Rotational levels of ¹³⁸Ba³⁵Cl up to J = 80

For the ²Σ⁺ state of ¹³⁸Ba³⁵Cl, with electron spin ignored, let ρ = r/(2.709 Å) > 0 be the scaled bond length and z = 1 − 1/ρ. At rotational quantum number J, in cm⁻¹,

H_J = 0.08235(−d²/dρ² + J(J + 1)/ρ²) + V, V = 231000z² − 292000z³ − 283000z⁴ − 110000z⁵ + 16000000z⁶.

The constant B = 0.08235 belongs to the reduced mass 27.895 u. V was fitted to CCSD(T)/def2-TZVPP energies from 2.46 to 3.05 Å (rms error 0.7 cm⁻¹ about its unrounded minimum) and made to keep a single well outside that range; the rounded numbers define H_J.

Bound the lowest eigenvalue E(J) for J ≤ 80, and the rotational constant B₀ = 0.08235⟨1/ρ²⟩ of the J = 0 state. All claims are about this model, not about experiment.

Bounds, including the coefficients of linear ones, the range of B₀'s percentage change and any figure marked "at least", are rounded outwards (lower ones down, upper ones up). Gaps and percentages come from the printed numbers.

By Sturm's theorem V ≥ 185300z² for all z < 1. The right side is Kratzer's potential, 185300/ρ² − 370600/ρ + 185300. Its 1/ρ² term joins the centrifugal one, leaving a Coulomb problem at any J. With g = 185300/0.08235 = 2250151.79 and n = ½ + √(g + (J + ½)²),

E(J) ≥ 185300·(1 − g/n²).

At J = 0, n = 1500.550680 and E ≥ 123.4; at J = 80, n = 1502.709054 and E ≥ 655.0. The curve 186000(z − 0.0004)² − 1, also under V and with its own g = 2258652.09, gives a lower bound β on the next level when n is raised by 1.

Trial functions ρ^p exp(−bρ) have rational moments. For J = 0 take p = 1671.95 and b = 1670, so that (3343.9 − k)⟨zᵏ⁺¹⟩ = (3.9 − 2k)⟨zᵏ⟩ + k⟨zᵏ⁻¹⟩ and ⟨z⟩ = 0.00117, ⟨z²⟩ = 0.000299804, ⟨z³⟩ = 6.890×10⁻⁷, ⟨z⁴⟩ = 2.69×10⁻⁷, ⟨z⁵⟩ = 4.95×10⁻¹⁰ and ⟨z⁶⟩ = 4.02×10⁻¹⁰. The kinetic energy is 0.08235·1670²/3342.9 = 68.7026 and ⟨V⟩ = 69.2548 − 0.2012 − 0.0761 − 0.0001 + 0.0064. The sum ε, rounded up below, is an upper bound, and with the variance σ² Temple's lower bound is ε − σ²/(β − ε).

J | Kratzer's bound | p | b | ε | σ² | β | Temple's bound
0 | 123.4 | 1671.95 | 1670 | 137.687 | 13.7 | 369.4 | 137.627
20 | 158.0 | 1672.2 | 1670 | 172.199 | 13.7 | 403.9 | 172.138
40 | 258.3 | 1672.9 | 1670 | 272.388 | 13.7 | 503.9 | 272.328
60 | 424.0 | 1669.1 | 1665 | 438.082 | 13.8 | 669.2 | 438.021
80 | 655.0 | 1665.8 | 1660 | 668.995 | 13.9 | 899.5 | 668.933

At J = 80 the gap between the bounds, relative to the rotational energy 531.3, is 2.6% with Kratzer's curve (200 ms) and 0.012% with Temple's (70 ms, given β). Mixing in the powers ρ^(p−2) to ρ^(p+2) gives [668.977250, 668.977269], or 3.6×10⁻⁶% (4 ms, given β, p and b), and with ρ^(p−4) to ρ^(p+4) the gap is 1.9×10⁻⁷% (6 ms). Those nine functions give 137.669915 ≤ E(0) ≤ 137.669916, 172.181450 ≤ E(20) ≤ 172.181451, 272.370352 ≤ E(40) ≤ 272.370353, 438.064199 ≤ E(60) ≤ 438.064200 and 668.977266 ≤ E(80) ≤ 668.977267.

H_J is linear in λ = J(J + 1), so E is a minimum of linear functions and concave in λ. It lies above the chord from λ = 0 to 6480, and below the line given by the J = 0 trial function, whose ⟨1/ρ²⟩ is 3340²/(3343.9·3342.9). For all 81 values of J at once,

137.669 + 0.0819918λ ≤ E(J) ≤ 137.687 + 0.0821826λ.

At J = 40 (λ = 1640) this reads 272.135552 ≤ E ≤ 272.466464. The chord loses 0.23 there, against 14 for Kratzer's curve.

B₀ is the slope at λ = 0, so it lies between the slopes of the chords on either side. The operator is just as well defined for the unphysical λ = ±¼. Thirteen functions give E ≥ 137.6493701829 at λ = −¼, E ≤ 137.6699158547 at 0 and E ≥ 137.6904615227 at ¼, so 0.082182672 ≤ B₀ ≤ 0.082182688. Zero-point motion thus changes the rotational constant of ¹³⁸Ba³⁵Cl by −0.2032% to −0.2031%. Dunham's first-order estimate, with ω = 2√(0.08235·231000) and a₁ = −292000/231000 − 2, is B + 3B²(1 + a₁)/ω = 0.082183018, too high by at least 3.2×10⁻⁷.

Concavity also makes the rigid rotor E(0) + B₀λ an upper bound. Its certified excess, beside the usual centrifugal estimate (0.08235²/231000)λ², is:

J | excess | estimate
20 | [0.0051862, 0.0051950] | 0.00517862
40 | [0.079144, 0.079173] | 0.078959
60 | [0.394294, 0.394356] | 0.39326
80 | [1.23636, 1.23647] | 1.23272

At J = 80 the estimate is too low by at least 0.0036.

Gaps and ratios use the printed bounds unless stated. Intermediate decimals and uncertified values are each rounded from full precision.